# A lower bound that keeps the on-site repulsion, by freezing one spin at a time: 6 electrons in 5 orbitals of nitromethane

Nitromethane (CH₃NO₂, SMILES C[N+](=O)[O-], with its heavy atoms numbered from the left). Bond lengths in Å: N–O3, N–O4 1.20; C–H5 1.09. We keep 6 electrons in 5 atom-centred combinations of RHF/6-31G orbitals, and freeze the other 26. They are 1 = sp(C→H5), 2 = s(H5), 3 = p(N), 4 = p(O3), 5 = p(O4). Only the Coulomb integrals (pp|qq) are kept, and the mean field of the others is included in h.

H = Σ h_pq E_pq + ½ Σ (pq|rs) (E_pq E_rs − δ_qr E_ps), where E_pq = a†_p↑ a_q↑ + a†_p↓ a_q↓. It is defined by these rounded integrals, in units of 10 millihartree, with h_pq = h_qp and (pq|rs) = (qp|rs) = (rs|pq). Any others are zero.
h11 = −204, h22 = −169, h33 = −244, h44 = −211, h55 = −211, h12 = −40, h13 = 10, h14 = −1, h15 = −1, h34 = −17, h35 = −17, h45 = 2
(11|11) = 79, (11|22) = 49, (11|33) = 32, (11|44) = 22, (11|55) = 22, (22|22) = 83, (22|33) = 24, (22|44) = 18, (22|55) = 18, (33|33) = 79, (33|44) = 38, (33|55) = 38, (44|44) = 80, (44|55) = 23, (55|55) = 80

Proved bounds are rounded outwards, gaps and percentages come from the printed bounds, and a number after “at most” is rounded up. Means, estimates and other approximate numbers below are rounded one at a time, so a list of them can miss its exact total in the last digit, and one that shows as zero may just be small.

The aim is to bound the lowest energy E of 6 electrons from below, by an argument whose matrices have only one row for each orbital. Write n1 = E_11, T12 = E_12 + E_21 and so on, and |A|² = A†A.

## A trial state

For an upper bound use a Gutzwiller state ψ. Start from the determinant with these molecular orbitals, given as unnormalized combinations of orbitals 1 to 5:
two electrons in each of (50, 48, −8, 1, 1), (0, 2, 20, 50, −5) and (0, 2, 20, −5, 50)
Expand it in occupations of the original orbitals, and multiply each term by g_p for every doubly occupied p, with g = (0.95, 0.7, 0.9, 0.45, 0.45).
Summing exactly over its 81 determinants gives, for the occupations and the main hops,
⟨n1⟩ ≈ 1.14, ⟨n2⟩ ≈ 0.85, ⟨n3⟩ ≈ 1.14, ⟨n4⟩ ≈ 1.44, ⟨n5⟩ ≈ 1.44, ⟨T12⟩ ≈ 1.92, ⟨T13⟩ ≈ −0.27, ⟨T34⟩ ≈ 1.31, ⟨T35⟩ ≈ 1.31
The one-electron part of H has the mean −1386.15 and the repulsion 492.07, both rounded up, so E ≤ −894.08.

## Dropping the fluctuations

Measure the charges from round values near their means, δn = n − (1.2, 0.9, 1.1, 1.4, 1.4), and let W = ½ Σ (pp|qq) δn_p δn_q, summed over all p and q. Then
H − W = −695.41 − 7.8 n1 − 0.2 n2 − 30.2 n3 − 22.4 n4 − 22.4 n5 − 40 T12 + 10 T13 − T14 − T15 − 17 T34 − 17 T35 + 2 T45
Call the matrix of this one-electron operator F. Its eigenvalues, rounded down and checked exactly, are −53.17, −41.79, −24.4, −0.75 and 37.09. The Coulomb matrix (pp|qq) is positive definite, so dropping W and filling the lowest levels gives Onsager's bound, E ≥ −695.41 − 2·53.17 − 2·41.79 − 2·24.4 = −934.13.

That is about 40.05 below the upper bound, and ⟨W⟩ in ψ accounts for 35.40 of it, because hopping keeps the charges fluctuating:
⟨δn1²⟩ ≈ 0.40, ⟨δn2²⟩ ≈ 0.40, ⟨δn3²⟩ ≈ 0.41, ⟨δn4²⟩ ≈ 0.29, ⟨δn5²⟩ ≈ 0.29

## How much on-site repulsion can be kept

The next argument can handle on-site terms ½ u_p δn_p², so take as much of them out of W as leaves the rest a sum of squares. Then Σ u_p c_p² can't exceed Σ (pp|qq) c_p c_q for any charges c that add up to zero. The tightest limits from moving one charge between two orbitals, along with the tightest for each orbital, are
u1 + u2 ≤ 64, u1 + u3 ≤ 94, u3 + u4 ≤ 83, u3 + u5 ≤ 83
W is smallest on a pattern of charges near c = (5, −4, −3, 1, 1), which gives the limit 25 u1 + 16 u2 + 9 u3 + u4 + u5 ≤ 1572.
Each unit of u_p gains about ½ ⟨δn_p²⟩, and the estimates here use unrounded values. Equal values can go up to about 30.2, for an estimated gain of 27.1. By this estimate, it is better to spend where the fluctuation is largest for its coefficient in these limits. Within the limits from every possible c, we maximize a weighted sum of the √(u_p + ū), where ū is the limit for equal values. We try weighting by the fluctuations, and then by how fast each u_p raises the next argument's bound, and keep the u with the higher bound. Tuning numerically gives
u = (31, 28, 22, 56, 56), with an estimated gain of 32.7.
With these values, the rest of W is smallest on a pattern of charges near c = (1, −1, −1, 0, 1), which gives the limit u1 + u2 + u3 + u5 ≤ 139.
The δn add up to zero, so eliminate δn5 from W′ = W − ½ Σ u_p δn_p² and complete the square in each of the others in turn. The weights are about 14, 2.1, 0.90 and 0.70, all positive, so W′ ≥ 0, and dropping it leaves a Hubbard model.

## Freezing one spin at a time

Let z_p = n_p − 1 and s_pσ = 2 a†_pσ a_pσ − 1, which is ±1. Then ½ u_p z_p² = Δ_p (1 + s_p↑ s_p↓), with Δ = u/4. Following Langer and Mattis, give half of this interaction to each spin. The up electrons then move in a potential ±Δ_p that the down electrons set:
K↑ = Σ M_pq (a†_p↑ a_q↑ − ½ δ_pq), with M_pq = f_pq + δ_pq Δ_p s_p↓,
and likewise for K↓. Off the diagonal, f = F. On it, f_pp = F_pp − u_p z̄_p − μ − v_p, where z̄ = z − δn is roughly the mean of z, and μ is a chemical potential, which is tuned, and usually puts zero between the filled and empty eigenvalues of f, or near a half-filled one. The terms v_p z_p are held back to cancel ones that the squares will produce, so v is adjusted to match those, both before and after the squares are rounded. Take
Δ = (7.75, 7, 5.5, 14, 14)
z̄ = (0.2, −0.1, 0.1, 0.4, 0.4)
μ = −16
v = (−0.9, 1.6, −0.9, −7.8, −7.4)
Then f has the diagonal (2.9, 17, −15.5, −21, −21.4). The constant gains tr F + Σ Δ + ½ Σ u z̄² + μ Σ z, and becomes −695.41 − 83 + 48.25 + 9.83 − 16 = −736.33. So
H ≥ K↑ + K↓ − 736.33 − 0.9 z1 + 1.6 z2 − 0.9 z3 − 7.8 z4 − 7.4 z5

For two vectors χ and φ, let C = Σ χ_p a_p↑ and B = Σ (Mφ)_p a_p↑. The s_p↓ commute with every a_q↑, so B†B + BB† is just |Mφ|², and the terms with six fermion operators cancel between these two squares:
|wC + B|² + |wC† − B†|² = w² |χ|² + |Mφ|² + w ([C†, B] + [B†, C])
If the χ and φ run over dual bases, the commutators add up to 4K↑. Since s² = 1, |Mφ|² = φ·Qφ + 2 Σ Δ_p φ_p (fφ)_p s_p↓, where Q = f² + Δ². So, dividing by 4w and adding the two spins,
K↑ + K↓ ≥ −Σ (w |χ|² + φ·Qφ/w)/2 − Σ r_p z_p, with r_p = Δ_p Σ φ_p (fφ)_p/w,
where the unlabelled sums run over the basis, and each member has its own w > 0. Call the first sum the cost. The lower triangle of Q, rounded, is
1: 1770
2: −796, 1938
3: −92, −400, 949
4: −154, 40, 577, 931
5: −154, 40, 583, 205, 948

## Choosing the basis

The simplest choice makes χ = φ each orbital in turn, with w = √Q_pp. The cost is then about 42.1 + 44.0 + 30.8 + 30.5 + 30.8 = 178.2, which would give about −914.5 if the terms in z still cancelled. That wastes the off-diagonal part of Q. Replacing the basis vector φ⁽ᵏ⁾ by φ⁽ᵏ⁾ − x φ⁽ʲ⁾, and χ⁽ʲ⁾ by χ⁽ʲ⁾ + x χ⁽ᵏ⁾, keeps the bases dual. To second order it is best at x = Q_jk/(w_j (w_j + w_k)), where it gains Q_jk²/(2 w_j w_k (w_j + w_k)). These are the pairs with a Q_jk that is not rounded to zero, or the twelve largest if there are more, worked out from the unrounded Q.

| j, k | x | estimated gain |
| --- | --- | --- |
| 1, 2 | −0.22 | 1.99 |
| 1, 3 | −0.03 | 0.04 |
| 1, 4 | −0.05 | 0.13 |
| 1, 5 | −0.05 | 0.12 |
| 2, 3 | −0.12 | 0.79 |
| 2, 4 | 0.01 | 0.01 |
| 2, 5 | 0.01 | 0.01 |
| 3, 4 | 0.31 | 2.88 |
| 3, 5 | 0.31 | 2.91 |
| 4, 5 | 0.11 | 0.37 |

No basis can bring the cost below the trace of √Q, which is about 167.0. That is reached when Σ w χχᵀ = √Q, so take the χ from completing squares in √Q, which to first order gives the x above. We choose the basis before the last adjustment of v, and so with a Q slightly different from the one shown. The dual vectors φ form a triangular matrix. Round it to one decimal, move entries below its diagonal by 0.1 where that lowers the cost, and drop those that gain almost nothing. The χ are then the exact duals of the φ, and are shown rounded. Each w is near √(φ·Qφ/|χ|²), and each cost (w |χ|² + φ·Qφ/w)/2 is rounded up.

| φ | χ | φ·Qφ | w | cost |
| --- | --- | --- | --- | --- |
| (1, 0, 0, 0, 0) | (1, −0.2, −0.06, −0.04, −0.05) | 1770 | 41 | 43.07 |
| (0.2, 1, 0, 0, 0) | (0, 1, −0.2, 0.02, 0) | 1690 | 40 | 41.94 |
| (0.1, 0.2, 1, 0, 0) | (0, 0, 1, 0.4, 0.46) | 833.5 | 25 | 33.82 |
| (0, −0.1, −0.4, 1, 0) | (0, 0, 0, 1, −0.1) | 600.9 | 24 | 24.64 |
| (0, −0.1, −0.5, 0.1, 1) | (0, 0, 0, 0, 1) | 565 | 24 | 23.78 |

They give r ≈ (−0.908, 1.641, −0.945, −7.793, −7.408). Since |z_p| ≤ 1, what is left of Σ (v_p − r_p) z_p is at least −0.11. Hence
E ≥ −736.33 − 43.07 − 41.94 − 33.82 − 24.64 − 23.78 − 0.11 = −903.69
which closes 76% of the gap between Onsager's bound and the upper bound.

## Where the slack is

The lower bound is at most 9.61 below the upper bound. Evaluating each nonnegative part in ψ shows where that slack lies.

| part | slack |
| --- | --- |
| W′, the repulsion that was dropped | 2.68 |
| the squares of the first row | 0.22 |
| the squares of the second row | 0.29 |
| the squares of the third row | 0.87 |
| the squares of the fourth row | 2.72 |
| the squares of the fifth row | 2.68 |
| rounding, and the leftover terms in z | 0.14 |
| rounding of the total and of the rows above | 0.01 |

## Result

So −903.69 ≤ E ≤ −894.08 is proved for this Hamiltonian. The window is 9.61 wide (about 96 millihartree). Diagonalizing in floating point gives E ≈ −894.15, which isn't part of the proof.

# The same method for 6 electrons in 5 orbitals of nitromethane with its C–H5, C–H6 and C–H7 bonds stretched to 1.25 Å

Nitromethane (CH₃NO₂, SMILES C[N+](=O)[O-], with its heavy atoms numbered from the left), with its C–H5, C–H6 and C–H7 bonds stretched from 1.09 to 1.25 Å. Bond lengths in Å: N–O3, N–O4 1.20. We keep 6 electrons in 5 atom-centred combinations of RHF/6-31G orbitals, and freeze the other 26. They are 1 = sp(C→H5), 2 = s(H5), 3 = p(N), 4 = p(O3), 5 = p(O4). Only the Coulomb integrals (pp|qq) are kept, and the mean field of the others is included in h.

H = Σ h_pq E_pq + ½ Σ (pq|rs) (E_pq E_rs − δ_qr E_ps), where E_pq = a†_p↑ a_q↑ + a†_p↓ a_q↓. It is defined by these rounded integrals, in units of 10 millihartree, with h_pq = h_qp and (pq|rs) = (qp|rs) = (rs|pq). Any others are zero.
h11 = −200, h22 = −168, h33 = −242, h44 = −211, h55 = −211, h12 = −31, h13 = 10, h14 = −1, h15 = −1, h34 = −17, h35 = −17, h45 = 2
(11|11) = 77, (11|22) = 45, (11|33) = 32, (11|44) = 22, (11|55) = 22, (22|22) = 79, (22|33) = 23, (22|44) = 18, (22|55) = 18, (33|33) = 78, (33|44) = 38, (33|55) = 38, (44|44) = 80, (44|55) = 23, (55|55) = 80

The aim is to bound the lowest energy E of 6 electrons from below, by an argument whose matrices have only one row for each orbital.

## A trial state

For an upper bound use a Gutzwiller state ψ. Start from the determinant with these molecular orbitals, given as unnormalized combinations of orbitals 1 to 5:
two electrons in each of (20, 20, −3, 0, 0), (0, 1, 8, 20, −2) and (0, 1, 8, −2, 20)
Expand it in occupations of the original orbitals, and multiply each term by g_p for every doubly occupied p, with g = (0.9, 0.65, 0.9, 0.45, 0.45).
Summing exactly over its 81 determinants gives, for the occupations and the main hops,
⟨n1⟩ ≈ 1.11, ⟨n2⟩ ≈ 0.89, ⟨n3⟩ ≈ 1.13, ⟨n4⟩ ≈ 1.43, ⟨n5⟩ ≈ 1.43, ⟨T12⟩ ≈ 1.90, ⟨T13⟩ ≈ −0.26, ⟨T34⟩ ≈ 1.32, ⟨T35⟩ ≈ 1.32
The one-electron part of H has the mean −1359.21 and the repulsion 485.33, both rounded up, so E ≤ −873.88.

## Dropping the fluctuations

Measure the charges from round values near their means, δn = n − (1.1, 0.9, 1.1, 1.5, 1.4), and let W = ½ Σ (pp|qq) δn_p δn_q, summed over all p and q. Then
H − W = −686.89 − 14.3 n1 − 9.4 n2 − 29.1 n3 − 16.6 n4 − 22.3 n5 − 31 T12 + 10 T13 − T14 − T15 − 17 T34 − 17 T35 + 2 T45
Its eigenvalues, rounded down and checked exactly, are −51.68, −40.39, −21.54, 1 and 20.88. The Coulomb matrix (pp|qq) is positive definite, so dropping W and filling the lowest levels gives Onsager's bound, E ≥ −686.89 − 2·51.68 − 2·40.39 − 2·21.54 = −914.11.

That is about 40.23 below the upper bound, and ⟨W⟩ in ψ accounts for 34.43 of it, because hopping keeps the charges fluctuating:
⟨δn1²⟩ ≈ 0.37, ⟨δn2²⟩ ≈ 0.37, ⟨δn3²⟩ ≈ 0.41, ⟨δn4²⟩ ≈ 0.30, ⟨δn5²⟩ ≈ 0.29

## How much on-site repulsion can be kept

The next argument can handle on-site terms ½ u_p δn_p², so take as much of them out of W as leaves the rest a sum of squares. Then Σ u_p c_p² can't exceed Σ (pp|qq) c_p c_q for any charges c that add up to zero. The tightest limits from moving one charge between two orbitals, along with the tightest for each orbital, are
u1 + u2 ≤ 66, u1 + u3 ≤ 91, u3 + u4 ≤ 82, u3 + u5 ≤ 82
W is smallest on a pattern of charges near c = (4, −3, −3, 1, 1), which gives the limit 16 u1 + 9 u2 + 9 u3 + u4 + u5 ≤ 1097.
Equal values can go up to about 30.4, for an estimated gain of 26.5. Tuning numerically gives
u = (33, 27, 20, 56, 56), with an estimated gain of 31.7.
With these values, the rest of W is smallest on a pattern of charges near c = (1, −1, −1, 0, 1), which gives the limit u1 + u2 + u3 + u5 ≤ 138.
The δn add up to zero, so eliminate δn5 from W′ = W − ½ Σ u_p δn_p² and complete the square in each of the others in turn. The weights are about 12, 2.5, 0.92 and 0.71, all positive, so W′ ≥ 0, and dropping it leaves a Hubbard model.

## Freezing one spin at a time

Take
Δ = (8.25, 6.75, 5, 14, 14)
z̄ = (0.1, −0.1, 0.1, 0.5, 0.4)
μ = −16
v = (−0.9, 1.1, −0.7, −7.6, −7.8)
Then f has the diagonal (−0.7, 8.2, −14.4, −21, −20.9). The constant gains tr F + Σ Δ + ½ Σ u z̄² + μ Σ z, and becomes −686.89 − 91.7 + 48 + 11.88 − 16 = −734.71. So
H ≥ K↑ + K↓ − 734.71 − 0.9 z1 + 1.1 z2 − 0.7 z3 − 7.6 z4 − 7.8 z5

The lower triangle of Q, rounded, is
1: 1132
2: −233, 1074
3: −117, −310, 910
4: −150, 31, 558, 931
5: −150, 31, 556, 206, 927

## Choosing the basis

The simplest choice makes χ = φ each orbital in turn, with w = √Q_pp. The cost is then about 33.6 + 32.8 + 30.2 + 30.5 + 30.4 = 157.5, which would give about −892.2 if the terms in z still cancelled. That wastes the off-diagonal part of Q. These are the pairs with a Q_jk that is not rounded to zero, or the twelve largest if there are more, worked out from the unrounded Q.

| j, k | x | estimated gain |
| --- | --- | --- |
| 1, 2 | −0.10 | 0.37 |
| 1, 3 | −0.05 | 0.11 |
| 1, 4 | −0.07 | 0.17 |
| 1, 5 | −0.07 | 0.17 |
| 2, 3 | −0.15 | 0.77 |
| 2, 4 | 0.01 | 0.01 |
| 2, 5 | 0.01 | 0.01 |
| 3, 4 | 0.30 | 2.78 |
| 3, 5 | 0.30 | 2.78 |
| 4, 5 | 0.11 | 0.38 |

No basis can bring the cost below the trace of √Q, which is about 148.5. That is reached when Σ w χχᵀ = √Q, so take the χ from completing squares in √Q, which to first order gives the x above.

| φ | χ | φ·Qφ | w | cost |
| --- | --- | --- | --- | --- |
| (1, 0, 0, 0, 0) | (1, −0.1, −0.08, −0.04, −0.04) | 1131.6 | 33 | 33.97 |
| (0.1, 1, 0, 0, 0) | (0, 1, −0.2, 0.02, 0.018) | 1038.6 | 32 | 32.88 |
| (0.1, 0.2, 1, 0, 0) | (0, 0, 1, 0.4, 0.36) | 808 | 25 | 32.28 |
| (0, −0.1, −0.4, 1, 0) | (0, 0, 0, 1, −0.1) | 610 | 25 | 24.83 |
| (0, −0.1, −0.4, 0.1, 1) | (0, 0, 0, 0, 1) | 613 | 25 | 24.76 |

They give r ≈ (−0.85, 1.04, −0.75, −7.58, −7.78). Since |z_p| ≤ 1, what is left of Σ (v_p − r_p) z_p is at least −0.2. Hence
E ≥ −734.71 − 33.97 − 32.88 − 32.28 − 24.83 − 24.76 − 0.2 = −883.63
which closes 76% of the gap between Onsager's bound and the upper bound.

## Where the slack is

The lower bound is at most 9.75 below the upper bound.

| part | slack |
| --- | --- |
| W′, the repulsion that was dropped | 2.72 |
| the squares of the first row | 0.42 |
| the squares of the second row | 0.22 |
| the squares of the third row | 0.75 |
| the squares of the fourth row | 2.85 |
| the squares of the fifth row | 2.60 |
| rounding, and the leftover terms in z | 0.19 |

## Result

So −883.63 ≤ E ≤ −873.88 is proved for this Hamiltonian. The window is 9.75 wide (about 98 millihartree). Diagonalizing in floating point gives E ≈ −874.02, which isn't part of the proof.

# The same method for 6 electrons in 5 orbitals of nitromethane with its C–H5, C–H6 and C–H7 bonds stretched to 1.90 Å

Nitromethane (CH₃NO₂, SMILES C[N+](=O)[O-], with its heavy atoms numbered from the left), with its C–H5, C–H6 and C–H7 bonds stretched from 1.09 to 1.90 Å. Bond lengths in Å: N–O3, N–O4 1.20. We keep 6 electrons in 5 atom-centred combinations of RHF/6-31G orbitals, and freeze the other 26. They are 1 = p(C→H5), 2 = s(H5), 3 = p(N), 4 = p(O3), 5 = p(O4). Only the Coulomb integrals (pp|qq) are kept, and the mean field of the others is included in h.

H = Σ h_pq E_pq + ½ Σ (pq|rs) (E_pq E_rs − δ_qr E_ps), where E_pq = a†_p↑ a_q↑ + a†_p↓ a_q↓. It is defined by these rounded integrals, in units of 10 millihartree, with h_pq = h_qp and (pq|rs) = (qp|rs) = (rs|pq). Any others are zero.
h11 = −173, h22 = −143, h33 = −241, h44 = −210, h55 = −210, h12 = −11, h13 = 10, h23 = −1, h34 = −17, h35 = −17, h45 = 2
(11|11) = 56, (11|22) = 30, (11|33) = 31, (11|44) = 21, (11|55) = 21, (22|22) = 64, (22|33) = 20, (22|44) = 16, (22|55) = 16, (33|33) = 79, (33|44) = 38, (33|55) = 38, (44|44) = 80, (44|55) = 23, (55|55) = 80

The aim is to bound the lowest energy E of 6 electrons from below, by an argument whose matrices have only one row for each orbital.

## A trial state

For an upper bound use a Gutzwiller state ψ. Start from the determinant with these molecular orbitals, given as unnormalized combinations of orbitals 1 to 5:
two electrons in each of (7, 10, −2, 0, 0), (0, 1, 4, 10, −1) and (0, 1, 4, −1, 10)
Expand it in occupations of the original orbitals, and multiply each term by g_p for every doubly occupied p, with g = (0.9, 0.3, 0.9, 0.45, 0.45).
Summing exactly over its 81 determinants gives, for the occupations and the main hops,
⟨n1⟩ ≈ 1.05, ⟨n2⟩ ≈ 0.92, ⟨n3⟩ ≈ 1.15, ⟨n4⟩ ≈ 1.43, ⟨n5⟩ ≈ 1.43, ⟨T12⟩ ≈ 1.60, ⟨T13⟩ ≈ −0.42, ⟨T34⟩ ≈ 1.29, ⟨T35⟩ ≈ 1.29
The one-electron part of H has the mean −1262.539 and the repulsion 452.586, both rounded up, so E ≤ −809.95.

## Dropping the fluctuations

Measure the charges from round values near their means, δn = n − (1.1, 0.9, 1.2, 1.4, 1.4), and let W = ½ Σ (pp|qq) δn_p δn_q, summed over all p and q. Then
H − W = −643.46 − 16.4 n1 − 15.6 n2 − 27.2 n3 − 22.7 n4 − 22.7 n5 − 11 T12 + 10 T13 − T23 − 17 T34 − 17 T35 + 2 T45
Its eigenvalues, rounded down and checked exactly, are −50.04, −26.6, −24.7, −7.31 and 4.03. The Coulomb matrix (pp|qq) is positive definite, so dropping W and filling the lowest levels gives Onsager's bound, E ≥ −643.46 − 2·50.04 − 2·26.6 − 2·24.7 = −846.14.

That is about 36.19 below the upper bound, and ⟨W⟩ in ψ accounts for 29.46 of it, because hopping keeps the charges fluctuating:
⟨δn1²⟩ ≈ 0.24, ⟨δn2²⟩ ≈ 0.22, ⟨δn3²⟩ ≈ 0.41, ⟨δn4²⟩ ≈ 0.29, ⟨δn5²⟩ ≈ 0.29

## How much on-site repulsion can be kept

The next argument can handle on-site terms ½ u_p δn_p², so take as much of them out of W as leaves the rest a sum of squares. Then Σ u_p c_p² can't exceed Σ (pp|qq) c_p c_q for any charges c that add up to zero. The tightest limits from moving one charge between two orbitals, along with the tightest for each orbital, are
u1 + u2 ≤ 60, u1 + u3 ≤ 73, u3 + u4 ≤ 83, u3 + u5 ≤ 83
W is smallest on a pattern of charges near c = (3, −2, −1, 0, 0), which gives the limit 9 u1 + 4 u2 + u3 ≤ 373.
Equal values can go up to about 26.4, for an estimated gain of 19.3. Tuning numerically gives
u = (28, 23, 21, 56, 56), with an estimated gain of 26.7.
With these values, the rest of W is smallest on a pattern of charges near c = (3, −2, −2, 0, 1), which gives the limit 9 u1 + 4 u2 + 4 u3 + u5 ≤ 494.
The δn add up to zero, so eliminate δn5 from W′ = W − ½ Σ u_p δn_p² and complete the square in each of the others in turn. The weights are about 5.0, 2.1, 0.95 and 0.70, all positive, so W′ ≥ 0, and dropping it leaves a Hubbard model.

## Freezing one spin at a time

Take
Δ = (7, 5.75, 5.25, 14, 14)
z̄ = (0.1, −0.1, 0.2, 0.4, 0.4)
μ = −17
v = (−0.7, 1.3, −0.9, −7.6, −7.8)
Then f has the diagonal (−1.5, 2.4, −13.5, −20.5, −20.3). The constant gains tr F + Σ Δ + ½ Σ u z̄² + μ Σ z, and becomes −643.46 − 104.6 + 46 + 9.635 − 17 = −709.425. So
H ≥ K↑ + K↓ − 709.425 − 0.7 z1 + 1.3 z2 − 0.9 z3 − 7.6 z4 − 7.8 z5

The lower triangle of Q, rounded, is
1: 272
2: −20, 161
3: −139, −99, 889
4: −170, 17, 544, 909
5: −170, 17, 541, 207, 901

## Choosing the basis

The simplest choice makes χ = φ each orbital in turn, with w = √Q_pp. The cost is then about 16.5 + 12.7 + 29.8 + 30.2 + 30.0 = 119.2, which would give about −828.6 if the terms in z still cancelled. That wastes the off-diagonal part of Q. These are the pairs with a Q_jk that is not rounded to zero, or the twelve largest if there are more, worked out from the unrounded Q.

| j, k | x | estimated gain |
| --- | --- | --- |
| 1, 2 | −0.04 | 0.03 |
| 1, 3 | −0.18 | 0.42 |
| 1, 4 | −0.22 | 0.62 |
| 1, 5 | −0.22 | 0.63 |
| 2, 3 | −0.18 | 0.30 |
| 2, 4 | 0.03 | 0.01 |
| 2, 5 | 0.03 | 0.01 |
| 3, 4 | 0.30 | 2.74 |
| 3, 5 | 0.30 | 2.73 |
| 4, 5 | 0.11 | 0.39 |

No basis can bring the cost below the trace of √Q, which is about 110.7. That is reached when Σ w χχᵀ = √Q, so take the χ from completing squares in √Q, which to first order gives the x above.

| φ | χ | φ·Qφ | w | cost |
| --- | --- | --- | --- | --- |
| (1, 0, 0, 0, 0) | (1, 0, −0.1, −0.24, −0.216) | 272.3 | 16 | 17.43 |
| (0, 1, 0, 0, 0) | (0, 1, −0.3, 0.08, 0.072) | 161 | 12 | 13.32 |
| (0.1, 0.3, 1, 0, 0) | (0, 0, 1, 0.4, 0.36) | 818 | 25 | 32.48 |
| (0.2, −0.2, −0.4, 1, 0) | (0, 0, 0, 1, −0.1) | 566.8 | 24 | 23.93 |
| (0.2, −0.2, −0.4, 0.1, 1) | (0, 0, 0, 0, 1) | 561 | 24 | 23.69 |

They give r ≈ (−0.72, 1.27, −0.89, −7.60, −7.76). Since |z_p| ≤ 1, what is left of Σ (v_p − r_p) z_p is at least −0.1. Hence
E ≥ −709.425 − 17.43 − 13.32 − 32.48 − 23.93 − 23.69 − 0.1 = −820.375
which closes 71% of the gap between Onsager's bound and the upper bound.

## Where the slack is

The lower bound is at most 10.43 below the upper bound.

| part | slack |
| --- | --- |
| W′, the repulsion that was dropped | 2.74 |
| the squares of the first row | 0.51 |
| the squares of the second row | 0.27 |
| the squares of the third row | 1.03 |
| the squares of the fourth row | 3.01 |
| the squares of the fifth row | 2.74 |
| rounding, and the leftover terms in z | 0.11 |
| rounding of the total and of the rows above | 0.02 |

## Result

So, rounding outwards, −820.38 ≤ E ≤ −809.95 is proved for this Hamiltonian. The window is 10.43 wide (about 104 millihartree). Diagonalizing in floating point gives E ≈ −810.11, which isn't part of the proof.